Ising model on the pyrochlore lattice, with J₁, J₂, J₃ and h

The infinite pyrochlore lattice has sites (0,0,0), (1,1,0), (1,0,1), (0,1,1), repeated with periods (2,2,0), (2,0,2) and (0,2,2), with metric R² = x² + y² + z². Each site has a spin σ = ±1, and H = Σ J σᵢσⱼ − Σ h σᵢ, counting each pair once, with couplings labelled by symmetry class.

class | R² | example | pairs per site
1 | 2 | (0,0,0) to (1,1,0) | 3
2 | 6 | (0,0,0) to (2,−1,1) | 6
3 | 8 | (0,0,0) to (−2,2,0), no site at its midpoint | 3

Bound the ground-state energy per site, E₀, for (J₁, J₂, J₃, h) = (3, −1, 1, 14), (−5, 2, −1, 4), (3, 1, 1, 23), (10, 7, 1, 59) and (3, 2, 1, 7).

With spatial averages M = ⟨σ⟩ and C = ⟨σᵢσⱼ⟩, the energy per site is E = 3J₁C₁ + 6J₂C₂ + 3J₃C₃ − hM. An inequality that holds in every state of a small cluster can be averaged over all the cluster's symmetry images. That makes it a linear constraint on these moments in any configuration, periodic or not. Below, a, b, c, … are the values on a cluster's sites, in order, and brackets give the classes of their pairs. Each step adds a constraint that the last optimum violates, and minimizes E again. The steps were picked from a wider search, with the final certificate known.

For (3, −1, 1, 14), E = −14M + 9C₁ − 6C₂ + 3C₃. Term by term, E ≥ −32 at the moments (M, C₁, C₂, C₃) = (1, −1, 1, −1).
On the pair a (0,0,0), b (1,1,0) [in class 1], L₁ = ⟨(1−a)(1−b)⟩ = 1 − 2M + C₁ ≥ 0. It was −2 at the last optimum; now linear programming gives E ≥ −18 at (0, −1, 1, −1).
On the triangle a (2,2,0), b (0,1,1), c (2,0,2) [ab, bc in class 2; ac in 3], ⟨(a−b+c)²⟩ = 3 − 4C₂ + 2C₃ ≥ 1, as the sum is odd, so L₂ = 1 − 2C₂ + C₃ ≥ 0. It was −2; now E ≥ −12 at (0, −1, 1, 1).
On (0,0,0), (1,1,0), (1,0,1) [all pairs in class 1], (a+b+c)² ≥ 1 gives L₃ = 1 + 3C₁ ≥ 0. It was −2; now E ≥ −32/3 at (1/3, −1/3, 1, 1).
On (0,0,0), (1,1,0), (2,−1,1) [ab in 1; ac, bc in 2], (a+b−c)² ≥ 1 gives L₄ = 1 + C₁ − 2C₂ ≥ 0. It was −4/3, but (1/3, −1/3, 1/3, −1/3) still reaches −32/3.
On the regular tetrahedron a (0,0,0), b (1,1,0), c (1,0,1), d (0,1,1) [all pairs in class 1], ⟨(a+b+c+d−1)²⟩ = 5 − 8M + 12C₁ ≥ 1, so L₅ = 1 − 2M + 3C₁ ≥ 0. It was −2/3; now E ≥ −10 at (1/2, 0, 1/2, 0).
The certificate is E + 10 = 6L₁ + 3L₂ + L₅, in which no term is negative. From above, a search of periodic cells suggests σ = −1 only at (0,0,0), (2,3,1), (3,1,2), (1,2,3), with periods (4,0,0), (0,4,0), (0,0,4) (16-site cell). Per cell 24 of 48, 24 of 96 and 24 of 48 pairs are antiparallel, which matches the optimum, so E₀ = −10.
Relative to the ordering energy (a uniformly random configuration’s energy minus this one’s), 10, the gap went 220%, 80%, 20%, 6.7%, 6.7%, 0, and dropping one constraint reopens it to 40% (L₁), 40% (L₂) or 6.7% (L₅). For general couplings the multipliers are (3h − 6J₁ − 6J₂ − 6J₃)/4 on L₁, 3J₃ on L₂, −3J₂ − 3J₃ on L₄ and (6J₁ + 6J₂ + 6J₃ − h)/4 on L₅. Varying J₂ alone, the proof holds for −5/3 ≤ J₂ ≤ −1. Below −5/3 the structure is beaten by σ = +1 everywhere, with moments (1, 1, 1, 1).

For (−5, 2, −1, 4), E = −4M − 15C₁ + 12C₂ − 3C₃. With L₁ to L₅, E ≥ −34 at (1, 1, −1, 1).
On (0,0,0), (2,−1,1) [in class 2], L₆ = ⟨(1−a)(1−b)⟩ = 1 − 2M + C₂ ≥ 0. It was −2; now E ≥ −30 at (0, 1, −1, 1).
On (−1,−1,0), (0,0,0), (1,0,1) [ab, bc in 1; ac in 2], (a−b+c)² ≥ 1 gives L₇ = 1 − 2C₁ + C₂ ≥ 0. It was −2; now E ≥ −15 at (0, 0, −1, 1).
On (2,−2,0), (0,0,0), (1,0,1) [bc in 1; ac in 2; ab in 3], (a−b+c)² ≥ 1 gives L₈ = 1 − C₁ + C₂ − C₃ ≥ 0. It was −1; now E ≥ −12 at (0, 0, −1, 0).
On (2,2,0), (1,0,1), (3,1,2) [all pairs in class 2], (a+b+c)² ≥ 1 gives L₉ = 1 + 3C₂ ≥ 0. It was −2; now E ≥ −34/3 at (1/3, 1/3, −1/3, 1/3).
On a (−1,0,−1), b (0,0,0), c (−2,2,0), d (0,1,1) [ab, bd in 1; ac, ad, cd in 2; bc in 3], ⟨(a−b+c+d−1)²⟩ = 5 − 4M − 4C₁ + 6C₂ − 2C₃ ≥ 1, so L₁₀ = 2 − 2M − 2C₁ + 3C₂ − C₃ ≥ 0. It was −2/3; now E ≥ −10 at (1, 1, 1, 1).
The certificate is E + 10 = 5L₇ + L₈ + 2L₁₀. Take σ = +1 everywhere. Per cell 0 of 12, 0 of 24 and 0 of 12 pairs are antiparallel, which matches the optimum, so E₀ = −10.
Relative to the ordering energy, 10, the gap went 240%, 200%, 50%, 20%, 13%, 0, and dropping one constraint reopens it to 67% (L₇), 6.7% (L₈) or 13% (L₁₀). For general couplings the multipliers are (h − 6J₁ − 12J₂)/2 on L₇, 3J₁ + 12J₂ − 2h on L₈, h/2 on L₁₀ and (3h − 6J₁ − 24J₂ − 6J₃)/2 on (1 − C₃). Varying h alone, the proof holds for 4 ≤ h ≤ 9/2.

For (3, 1, 1, 23), E = −23M + 9C₁ + 6C₂ + 3C₃. With L₁ to L₁₀, E ≥ −29/2 at (1/2, 0, 0, −1).
On (0,0,0), (−2,2,0) [in class 3], L₁₁ = ⟨(1−a)(1−b)⟩ = 1 − 2M + C₃ ≥ 0. It was −1; now E ≥ −35/3 at (1/3, −1/9, −1/3, −1/3).
On the tetrahedron a (0,0,0), b (−2,2,0), c (0,1,1), d (−2,0,2) [ac in 1; bc, cd in 2; ab, ad, bd in 3], ⟨(a+b+c+d−1)²⟩ = 5 − 8M + 2C₁ + 4C₂ + 6C₃ ≥ 1, so L₁₂ = 2 − 4M + C₁ + 2C₂ + 3C₃ ≥ 0. It was −10/9; now E ≥ −23/2 at (1/2, 0, 0, 0).
On a (1,1,0), b (2,2,0), c (1,0,1), d (0,1,1), e (2,0,2), f (0,2,2) [ab, ac, ad, cd, ce, df in 1; ae, af, bc, bd, cf, de in 2; be, bf, ef in 3], ⟨(a+b+c+d+e+f−3)²⟩ = 15 − 36M + 12C₁ + 12C₂ + 6C₃ ≥ 1, so L₁₃ = 7 − 18M + 6C₁ + 6C₂ + 3C₃ ≥ 0. It was −2; now E ≥ −19/2 at (1/2, 0, 0, 2/3).
The certificate is E + 19/2 = (9/4)L₁ + (1/4)L₅ + L₁₃. Take σ = −1 only at (0,1,1), (1,4,1), with periods (2,0,2), (0,2,2), (2,2,−4) (8-site cell). Per cell 12 of 24, 20 of 48 and 8 of 24 pairs are antiparallel, and the moments are (1/2, 0, 1/6, 1/3), so E₀ = −19/2.
Relative to the ordering energy, 19/2, the gap went 53%, 23%, 21%, 0, and dropping one constraint reopens it to 9.5% (L₁), 1.8% (L₅) or 21% (L₁₃). The simpler choice of σ = −1 only where x + y + z ≡ 0 mod 4 (4-site cell) has moments (1/2, 0, 0, 1), so the certificate's nonzero term is L₁₃ = 1, and it lies 1 above the lower bound.

For (10, 7, 1, 59), E = −59M + 30C₁ + 42C₂ + 3C₃. With L₁ to L₁₃, E ≥ −106/3 at (1/3, −1/9, −1/3, 5/9).
On a (1,1,0), b (2,2,0), c (1,0,1), d (0,1,1), e (2,0,2) [ab, ac, ad, cd, ce in 1; ae, bc, bd, de in 2; be in 3], ⟨(a+b+c+d+e−2)²⟩ = 9 − 20M + 10C₁ + 8C₂ + 2C₃ ≥ 1, so L₁₄ = 4 − 10M + 5C₁ + 4C₂ + C₃ ≥ 0. It was −2/3; now E ≥ −481/15 at (4/15, −7/45, −1/3, 7/9).
On the tetrahedron a (2,1,−1), b (3,−1,0), c (0,0,0), d (1,0,1) [cd in 1; ab, ac, ad, bd in 2; bc in a further class 4, with R² = 10], ⟨(a+b+c+d−1)²⟩ = 5 − 8M + 2C₁ + 8C₂ + 2C₄ ≥ 1, so 2 − 4M + C₁ + 4C₂ + C₄ ≥ 0. On the tetrahedron a (4,0,0), b (1,1,0), c (2,2,0), d (1,0,1) [bc, bd in 1; cd in 2; ac in 3; ab, ad in 4], ⟨(b+c+d−a−1)²⟩ = 5 − 4M + 4C₁ + 2C₂ − 2C₃ − 4C₄ ≥ 1, so 2 − 2M + 2C₁ + C₂ − C₃ − 2C₄ ≥ 0. Adding these two with weights 2 and 1 cancels C₄ and leaves L₁₅ = 6 − 10M + 4C₁ + 9C₂ − C₃ ≥ 0. It was −16/15; now E ≥ −643/21 at (4/21, −13/63, −1/3, 17/63).
On the sites of L₁₃, ⟨(a+b+c+d+e+f−1)²⟩ = 7 − 12M + 12C₁ + 12C₂ + 6C₃ ≥ 1, so L₁₆ = 1 − 2M + 2C₁ + 2C₂ + C₃ ≥ 0. It was −4/21; now E ≥ −30 at (1/3, 1/9, −1/3, 1/9).
The certificate is E + 30 = (1/4)L₉ + (5/2)L₁₄ + (11/4)L₁₅ + (13/4)L₁₆. Take σ = −1 only where z ≡ 0 mod 3 (12-site cell). Per cell 16 of 36, 48 of 72 and 16 of 36 pairs are antiparallel, which matches the optimum, so E₀ = −30.
Relative to the ordering energy, 30, the gap went 18%, 6.9%, 2.1%, 0, and dropping one constraint reopens it to 3.2% (L₁₄), 6.9% (L₁₅) or 2.1% (L₁₆). Dropping just L₉ costs nothing. As C₃ = 1/9 + (31/18)L₉ + L₁₄ − (5/6)L₁₅ − (5/6)L₁₆, any configuration within ε of E₀ has 1/9 − (10/33)ε ≤ C₃ ≤ 1/9 + (62/9)ε.

For (3, 2, 1, 7), E = −7M + 9C₁ + 12C₂ + 3C₃. With L₁ to L₁₆, E ≥ −6 at (0, −1/3, −1/3, 1/3).
On a (2,1,−1), b (1,2,−1), c (0,0,0), d (1,1,0), e (2,2,0), f (3,3,0), g (2,−1,1), k (1,0,1), l (0,1,1), m (4,1,1), o (3,2,1), p (2,3,1), r (1,−1,2), s (2,0,2), t (3,1,2), u (4,2,2), v (3,0,3), w (2,1,3), add these lines, whose means follow the arrows:
  −5(a + g + l + m + p + w) − 6(d + e + k + o + s + t) − 7(b + c + f + r + u + v) → −108M
  9(de + dk + eo + ks + ot + st) + 6(bd + be + cd + ck + ef + fo + kr + ou + rs + sv + tu + tv) + 5(ad + ae + dl + ep + gk + gs + kl + mo + mt + op + sw + tw) + 3(ab + cl + fp + gr + mu + vw) → 204C₁
  6(do + ds + ek + et + kt + os) + 5(ac + af + ak + ao + bc + bf + bl + bp + cg + cr + dg + dp + el + em + fm + fu + gt + gv + kw + lr + ls + ms + mv + ow + pt + pu + rv + rw + uv + uw) → 186C₂
  6(dt + es + ko) + 3(ag + am + gm + lp + lw + pw) → 36C₃
  ar + au + bg + bm + cp + cw + fl + fw + gu + lv + mr + pv − (bs + bt + co + ct + du + dv + er + ev + fk + fs + ku + or) → 0, in a further class 5, with R² = 14
Over 2¹⁸ states the least sum is −98, so L₁₇ = 49 − 54M + 102C₁ + 93C₂ + 18C₃ ≥ 0. It was −10; now E ≥ −955/171 at (37/171, −7/57, −1/3, 59/171).
On a cluster of 18 sites, optimized weights (not listed), checked on all 2¹⁸ states, give L₁₈ = 5 − 6M + 8C₁ + 10C₂ + C₃ ≥ 0. It was −46/171; now E ≥ −217/39 at (4/39, −2/13, −1/3, 7/39).
The certificate is E + 217/39 = (83/78)L₉ + (29/13)L₁₆ + (1/26)L₁₇ + (1/13)L₁₈. Take σ = −1 only at (0,−2,−2), (2,0,−2), (1,3,−2), (0,0,0), (1,1,0), (−2,2,0), (2,2,0), (−1,3,0), (3,3,0), (0,4,0), (1,5,0), (2,−1,1), (0,1,1), (3,2,1), (1,4,1), (1,−2,3), (0,−1,3), (−1,0,3), (3,0,3), (−2,1,3), (2,1,3), (1,2,3), (0,3,3), (1,1,4), with periods (4,4,0), (4,−4,0), (2,0,6) (48-site cell). Per cell 80 of 144, 192 of 288 and 80 of 144 pairs are antiparallel, and the moments are (0, −1/9, −1/3, −1/9), so −217/39 ≤ E₀ ≤ −16/3. The gap, (1/26)·(14/3) + (1/13)·(2/3) = 3/13, comes from L₁₇ = 14/3 and L₁₈ = 2/3. The search did not close it.
Relative to the ordering energy, 16/3, the gap went 13%, 4.7%, 4.3%, and dropping one constraint widens it to 36% (L₉), 17% (L₁₆), 9.4% (L₁₇) or 4.7% (L₁₈). The simpler choice of σ = −1 only at (0,0,0), (1,1,0), (2,2,0), (3,3,0), (1,0,1), (3,0,3), (2,1,3), (1,2,3), (0,3,3), (1,1,4), with periods (4,0,0), (0,4,0), (2,0,6) (24-site cell) has moments (1/6, 0, −1/3, 0), so the certificate's nonzero terms are L₁₇ = 9 and L₁₈ = 2/3, and it lies (1/26)·9 + (1/13)·(2/3) = 31/78 above the lower bound.

The searches whose results were kept took 3 s.